The number of promoted electrons in quartet PH⁺ from energy bounds alone

PH⁺ has a bond of 1.51 Å, with z pointing from P to H. Ĥ is the Coulomb Hamiltonian of 5 electrons in all 10 6-31G orbitals outside a frozen core of 10 electrons, where Hartree–Fock (ROHF) fills 4σ² 5σ¹ 2π². Its rounded integrals define a finite-basis problem, not the continuum one. Energies are in mEh, with totals counted from E(ROHF) = −340.857 Eh. The spin-averaged Fock levels are 4σ −1060 (72% on P), 5σ −616 (79% on P), 2π −457 (100% on P), 6σ −95, 7σ 127, 8σ 175, 3π 197 and 9σ 791. Percentages are uncertified weights of orbitals on atoms and, below, of vectors in excitations i → a of the ROHF determinant (only the largest are listed).

ψ is the lowest of 488 ⁴A₂ states (in C₂v), and A is the number of promoted electrons, the total occupation of the orbitals that ROHF leaves empty. Operators are projected on these states. Enclose ⟨A⟩ in ψ from the concavity of the lowest energy of Ĥ + λA, using a sharp floor under the second level and these trial states, found anew at each λ in fixed orbitals: Ritz vectors in the Hartree–Fock determinant's Krylov spaces. Bounds are rounded outwards. Widths are taken from the printed bounds; other table entries, intermediate steps and diagnostics use unrounded values.

As exceptions, the worked example's bounds on ⟨A⟩, its δ, each λ* and ratios quoted in the text come from the printed numbers. The Ritz bound U is rounded up, and Temple's L down.

The ROHF value is 0. A's spectrum lies between A₋ = 0 and A₊ = 5. With ψ as a trial state, the lowest ⁴A₂ level of Ĥ + λA obeys E₀(λ) ≤ E₀(0) + λ⟨A⟩. So ⟨A⟩ is enclosed by a Ritz bound U ≥ E₀(0) and Temple's L = E − σ²/(β − E) ≤ E₀(±λ), where E and σ are a trial state's mean energy and spread. β is the second level (at λ = 0, 74% 4σ → 5σ) rounded down, and is proved by an untimed Cholesky factorization after lifting the lowest state. λ is in mEh.

Krylov 6 (6 functions) has U = −32.188. At λ = 100, L = −28.5179 − 6.7622²/(218 + 28.5179) ≈ −28.704, so ⟨A⟩ ≥ (−28.704 + 32.188)/100 ≈ 0.034. At λ = −50, L = −34.4357 − 9.0694²/(181 + 34.4357) ≈ −34.818, so ⟨A⟩ ≤ (−32.188 + 34.818)/50 ≈ 0.053.
λ | E | σ | β | L | ⟨A⟩
−200 | −43.859 | 13.2 | 100 | −45.075 | ≤ 0.065
−100 | −37.052 | 10.2 | 160 | −37.578 | ≤ 0.054
−50 | −34.436 | 9.07 | 181 | −34.818 | ≤ 0.053
−20 | −33.048 | 8.50 | 191 | −33.372 | ≤ 0.060
−10 | −32.612 | 8.33 | 194 | −32.919 | ≤ 0.074
0 | −32.188 | 8.16 | 197 | −32.479 | –
20 | −31.375 | 7.84 | 202 | −31.639 | ≥ 0.027
50 | −30.234 | 7.40 | 209 | −30.464 | ≥ 0.034
100 | −28.518 | 6.76 | 218 | −28.704 | ≥ 0.034
200 | −25.638 | 5.76 | 231 | −25.768 | ≥ 0.032
500 | −19.772 | 4.06 | 251 | −19.833 | ≥ 0.024

Summed over excited states, the uncertified curvature −E₀″(0) is χ = 2×0.0622²/554 (54% 4σ → 6σ) + 2×0.0749²/628 (49% 2π → 3π) + 2×0.0552²/696 (47% 5σ → 8σ) + 2×0.0668²/971 (40% 4σ 5σ → 6σ²) + … ≈ 0.000118. If the uncertainty δ = U − L(0) = 0.291 and χ stayed constant, ±λ would give a width of 2δ/λ + χλ, which is least, 0.017, at λ* = √(0.582/0.000118) ≈ 70. Of the actual 0.019, rounding aside, about 47% comes from curvature, 44% from the errors of L and the rest from the error of U.

For each trial space, trying round λ in a range set by λ*, the excitation gap and A's spread, and with the width in units of 0.0420, the distance from ROHF's 0 to the uncertified true 0.0420:
trial | dimension | ms each | δ | λ* | best λ tried | lower | upper | width
ROHF | 1 | <0.1 | 210 | 1900 | 2000, −200 | A₋ | 2.1 | 50
Krylov 2 | 2 | 0.3 | 38 | 800 | 2000, −200 | 0.00 | 0.48 | 11
Krylov 4 | 4 | 0.7 | 3.5 | 240 | 500, −100 | 0.022 | 0.101 | 1.9
Krylov 6 | 6 | 1 | 0.29 | 70 | 100, −50 | 0.034 | 0.053 | 0.45
Krylov 8 | 8 | 1 | 0.050 | 29 | ±20 | 0.0384 | 0.0459 | 0.18
Krylov 12 | 12 | 2 | 0.0044 | 8.6 | ±10 | 0.0410 | 0.0431 | 0.050

From Krylov 6 to Krylov 12, δ shrinks 66-fold and the width 9.0-fold. The largest changes of occupation from ROHF are 4σ −0.037, 2π −0.004, 6σ +0.025, 3π +0.006 and 9σ +0.005 (uncertified).

Varying P–H, with new orbitals but λ kept near its best value above, Krylov 12 gives:
P–H | ROHF value | β − U | δ | λ | lower | upper
1.30 Å | 0 | 289 | 0.0011 | ±5 | 0.03066 | 0.03149
1.51 Å | 0 | 229 | 0.0044 | ±10 | 0.0410 | 0.0431
1.80 Å | 0 | 172 | 0.062 | ±20 | 0.050 | 0.062
2.00 Å | 0 | 150 | 0.082 | ±20 | 0.055 | 0.071
2.40 Å | 0 | 134 | 0.037 | ±20 | 0.0449 | 0.0545

So ⟨A⟩ rises at each step up to 1.80 Å.